A ring of 24 squares around 2/5 of a flux quantum

· A B · C D ·
E F G H I J ·
K ○ ○ ○ ○ L ·
M N O ○ P Q R
S T U V W X ·

A flux f = 2/5 threads the hole ○, and the lettered unit squares are field-free, with Neumann walls. Bound the lowest eigenvalue λ₁ of the continuum magnetic Laplacian.

Bounds, including those on the difference between two levels, are rounded outwards (lower ones down, upper ones up). Gaps and that difference come from the printed bounds.

For an upper bound, let ψ have constant modulus, and let its phase change only across the strips from the hole to the outside: H, K, L and V of length 1; AF, BG, CI, NT, OU and PW of length 2; MNO and PQR of length 3. They cross at right angles in N, O and P, and add like resistors, to Σ1/length = 23/3, so λ₁ ≤ (4π/5)²/(24×23/3) ≤ 0.0344.

From below, split ψ into its means on the squares and a remainder, which costs at least π². That gives 1/λ₁ ≤ 1/a + 1/π², where a is the lowest level of the squares' graph Laplacian, with the phase 4π/5 on UV. Less 0.0201, that matrix has these Gaussian pivots:

square | neighbours | diagonal | pivot
A | B F | 1.9799 | 1.980
B | A G | 1.9799 | 1.475
C | D I | 1.9799 | 1.980
D | C J | 1.9799 | 1.475
E | F K | 1.9799 | 1.980
F | A E G | 2.9799 | 1.797
G | B F H | 2.9799 | 1.299
H | G I | 1.9799 | 1.210
I | C H J | 2.9799 | 1.475
J | D I L | 2.9799 | 1.080
K | E M | 1.9799 | 1.070
L | J Q | 1.9799 | 1.016
M | K N S | 2.9799 | 2.010
N | M O T | 2.9799 | 2.482
O | N U | 1.9799 | 1.577
P | Q W | 1.9799 | 1.980
Q | L P R X | 3.9799 | 2.469
R | Q | 0.9799 | 0.575
S | M T | 1.9799 | 1.348
T | N S U | 2.9799 | 1.304
U | O T V | 2.9799 | 0.880
V | U W | 1.9799 | 0.844
W | P V X | 2.9799 | 1.248
X | Q W | 1.9799 | 0.0011

All 24 are positive, so a > 0.0201 and λ₁ ≥ 0.0200. On Crouzeix–Raviart triangles of diameter h:

h | edges | Liu's bound | linear Ritz | gap/Ritz | time
1 | 163 | 0.0219 | 0.0274 | 20% | 50 ms
1/2 | 614 | 0.0232 | 0.0255 | 9.0% | 70 ms
1/4 | 2380 | 0.02390 | 0.02478 | 3.6% | 0.1 s
1/8 | 9368 | 0.02415 | 0.02450 | 1.4% | 0.5 s

Given Liu's bound on a higher level, Lehmann–Goerisch with quartic elements encloses two.

f | graph bound | given | λ₁ | λ₂ | strips' bound
1/16 | 0.000496 | λ₃ ≥ 0.16 | 0.0005997 to 0.0005998 | 0.1278 to 0.1279 | π²/11776 ≤ 0.000839
1/8 | 0.00198 | λ₃ ≥ 0.177 | 0.002397 to 0.002398 | 0.1125 to 0.1126 | π²/2944 ≤ 0.00336
1/4 | 0.00792 | λ₃ ≥ 0.212 | 0.009564 to 0.009566 | 0.08393 to 0.08394 | π²/736 ≤ 0.0135
3/8 | 0.0176 | λ₃ ≥ 0.245 | 0.02140 to 0.02142 | 0.05896 to 0.05898 | 9π²/2944 ≤ 0.0302
2/5 | 0.0200 | λ₃ ≥ 0.25 | 0.02432 to 0.02433 | 0.05447 to 0.05448 | 2π²/575 ≤ 0.0344
7/16 | 0.0239 | λ₃ ≥ 0.257 | 0.02899 to 0.02900 | 0.04808 to 0.04809 | 49π²/11776 ≤ 0.0411
1/2 | 0.0296 | λ₃ ≥ 0.262 | 0.03609 to 0.03610 | 0.03987 to 0.03988 | π²/184 ≤ 0.0537

At f = 1/2 they avoid crossing by 0.00377 to 0.00379, and the lower quartic state has these probabilities, in percent and uncertified:

   · <0.1  0.2    ·  3.7  4.3    ·
 0.3 <0.1  0.3  1.4  3.3  4.7    ·
 1.4    ○    ○    ○    ○  6.2    ·
 3.3  4.4  5.4    ○  7.8  7.7  8.0
 4.2  4.8  5.8  6.9  7.8  8.1    ·